Classical Heisenberg spins on the centred rectangular lattice, with J₁, J₂, J₃ and J₅

The infinite centred rectangular lattice consists of the integer points (x, y) with x + y even, with metric R² = x² + 2y². Each site has a classical unit vector S in three dimensions, and H = Σ J Sᵢ·Sⱼ, counting each pair once, with couplings labelled by symmetry class.

class | R² | example | pairs per site
1 | 3 | (0,0) to (1,1) | 2
2 | 4 | (0,0) to (2,0) | 1
3 | 8 | (0,0) to (0,2) | 1
5 | 12 | (0,0) to (2,2) | 2

Bound the ground-state energy per site, E₀, for (J₁, J₂, J₃, J₅) = (5, 3, 1, 1), (8, 5, 3, 1), (12, −5, 3, 3) and (−5, 2, 2, 1).

Decimal bounds are rounded outwards (lower ones down, upper ones up). Gaps come from the printed bounds.

The Luttinger–Tisza method relaxes |S| = 1 on every site to ⟨|S|²⟩ = 1 on average. The energy is then a quadratic form in Fourier modes, so E₀ ≥ min λ(k), where λ is Λ = ½ Σ J e^(ik·r), summed over the separations r. Here k·r = ux + vy.
Λ = 2J₁ cos u cos v + J₂ cos 2u + J₃ cos 2v + 2J₅ cos 2u cos 2v

Symmetric points of the zone give:
k₁ = (0°, 0°): 2J₁ + J₂ + J₃ + 2J₅
k₂ = (90°, 90°): 2J₅ − J₂ − J₃
k₃ = (0°, 180°): J₂ + J₃ + 2J₅ − 2J₁

For (5, 3, 1, 1), in terms of each class's mean C = ⟨Sᵢ·Sⱼ⟩, the energy per site is E = 10C₁ + 3C₂ + C₃ + 2C₅ ≥ −16. A squared sum of the spins a, b, c, … of a cluster is never negative, and averaging it over the cluster's symmetry images constrains these means. Brackets give the classes of its pairs. Elaborate squares can do better than simple ones, but are listed only where they match the best bound from λ.
On the triangle a (0,0), b (2,0), c (1,1) [ac, bc in class 1; ab in 2], L₁ = ⟨|a + b + c|²⟩ = 3 + 4C₁ + 2C₂ ≥ 0.
On the 4-site cluster a (0,0), b (2,0), c (1,1), d (0,2) [ac, bc, cd in 1; ab in 2; ad in 3; bd in 5], ⟨|a + 2b + 2c + d|²⟩ = 10 + 16C₁ + 4C₂ + 2C₃ + 4C₅, so L₂ = 5 + 8C₁ + 2C₂ + C₃ + 2C₅ ≥ 0. So E + 13/2 = (1/2)L₁ + L₂ ≥ 0.
In floating point, λ = 16, −2, −4 at the symmetric points. A numerical search suggests the line k = (q, 0). Along it, with t = cos q, λ = 10t² + 10t − 4, which is least at t = −1/2, where it is −13/2. The least found is −13/2, at k = (120°, 0°).
Coplanar spins at azimuth k·r on the site at r, with k = (120°, 0°), all at polar angle 90° (as whenever none is given), have C = (−1/2, −1/2, 1, −1/2) and E = −13/2. So E₀ = −13/2. Relative to the size of the upper bound, the gaps were 146% (bonds) and 0 (squares). The lower bound used only ⟨|S|²⟩ = 1, so it holds for every mode. The uniform mode has eigenvalue 16, so at magnetization M, E ≥ −13/2 + (45/2)M², and a field h ≥ 45, which adds −hM, saturates the spins.

For (8, 5, 3, 1), E = 16C₁ + 5C₂ + 3C₃ + 2C₅ ≥ −26.
On the rhombus a (1,−1), b (0,0), c (2,0), d (1,1) [ab, ac, bd, cd in 1; bc in 2; ad in 3], ⟨|a + b + c + d|²⟩ = 4 + 8C₁ + 2C₂ + 2C₃, so L₃ = 2 + 4C₁ + C₂ + C₃ ≥ 0.
On a (0,0), b (2,0), c (1,1), d (0,2), e (2,2) [ac, bc, cd, ce in 1; ab, de in 2; ad, be in 3; ae, bd in 5], ⟨|a + b + 2c + d + e|²⟩ = 8 + 16C₁ + 4C₂ + 4C₃ + 4C₅, so L₄ = 2 + 4C₁ + C₂ + C₃ + C₅ ≥ 0. So E + 9 = L₁ + L₃ + 2L₄ ≥ 0.
Here λ = 26, −6, −6 at the symmetric points. The least found is −8.5718, at k = (124.9°, 7.7°). A grid of N steps along each reciprocal period misses at most B(2π/N)²/8, where B sums bounds on Λ's second derivatives in those phases. With B = 40, the grids N = 8, 64, 8192 (refined only where needed, in interval arithmetic) have the least λ = −8.3137, −8.5680, −8.571797, and so prove E₀ ≥ −11.4, −8.617, −8.5718.
Coplanar spins with k = (124.9°, 7.7°) have C = (−0.566987, −0.345298, 0.964095, −0.332900) and E ≤ −8.5717. So −8.5718 ≤ E₀ ≤ −8.5717. The gaps were 203% (bonds), 5.0% (squares) and 0.0012% (Luttinger–Tisza, all from the grid and rounding).

For (12, −5, 3, 3), E = 24C₁ − 5C₂ + 3C₃ + 6C₅ ≥ −38.
On the rectangle a (0,0), b (2,0), c (0,2), d (2,2) [ab, cd in 2; ac, bd in 3; ad, bc in 5], ⟨|b + c − a − d|²⟩ = 4 − 4C₂ − 4C₃ + 4C₅, so L₅ = 1 − C₂ − C₃ + C₅ ≥ 0.
On a (0,0), b (2,0), c (−1,1), d (1,1), e (0,2), f (2,2) [ac, ad, bd, ce, de, df in 1; ab, cd, ef in 2; ae, bf in 3; bc, cf in a further class 4, with R² = 11; af, be in 5], ⟨|b + d + f − a − c − e|²⟩ = 6 + 4C₁ − 6C₂ + 4C₃ − 4C₅ − 4C₄, so 3 + 2C₁ − 3C₂ + 2C₃ − 2C₅ − 2C₄ ≥ 0. On a (0,0), b (2,0), c (−1,1), d (1,1), e (0,2), f (2,2) [ac, ad, bd, ce, de, df in 1; ab, cd, ef in 2; ae, bf in 3; bc, cf in 4; af, be in 5], ⟨|2a + b + c + 3d + 2e + f|²⟩ = 20 + 44C₁ + 14C₂ + 10C₃ + 8C₅ + 4C₄, so 10 + 22C₁ + 7C₂ + 5C₃ + 4C₅ + 2C₄ ≥ 0. Adding these two cancels C₄ and leaves L₆ = 13 + 24C₁ + 4C₂ + 7C₃ + 2C₅ ≥ 0. So E + 22 = 4L₅ + L₆ + 5(1 − C₂) ≥ 0.
Here λ = 28, 8, −20 at the symmetric points. A numerical search suggests the line k = (0, q). Along it, with t = cos q, λ = 18t² + 24t − 14, which is least at t = −2/3, where it is −22. The least found is −22, at k = (0°, 131.8°).
Coplanar spins with k = (0°, 131.8°) have C = (−0.66653, 1, −0.11147, −0.11147) and E ≤ −21.9999. So −22 ≤ E₀ ≤ −21.9999. The gaps were 73% (bonds) and 0.00045% (squares, at the level of rounding).

For (−5, 2, 2, 1), E = −10C₁ + 2C₂ + 2C₃ + 2C₅ ≥ −16.
On the sites of L₃, ⟨|b + c − a − d|²⟩ = 4 − 8C₁ + 2C₂ + 2C₃, so L₇ = 2 − 4C₁ + C₂ + C₃ ≥ 0.
On the sites of L₄, ⟨|a + b − 2c + d + e|²⟩ = 8 − 16C₁ + 4C₂ + 4C₃ + 4C₅, so L₈ = 2 − 4C₁ + C₂ + C₃ + C₅ ≥ 0. So E + 11/2 = (1/2)L₅ + L₇ + (3/2)L₈ ≥ 0.
Here λ = −4, −2, 16 at the symmetric points. The least found is −41/8, at k = (50.6°, 9.9°). With B = 26, the grids N = 8, 64, 8192 have the least λ = −5.0711, −5.1250, −41/8, and so prove E₀ ≥ −7.1, −5.157, −5.1251, in 0.3 s.
Coplanar spins with k = (0°, 51.3°) have C = (0.62524, 1, −0.21814, −0.21814) and E ≤ −5.1249. So −5.1251 ≤ E₀ ≤ −5.1249. The gaps were 212% (bonds), 7.3% (squares) and 0.0039% (Luttinger–Tisza, all from the grid and rounding).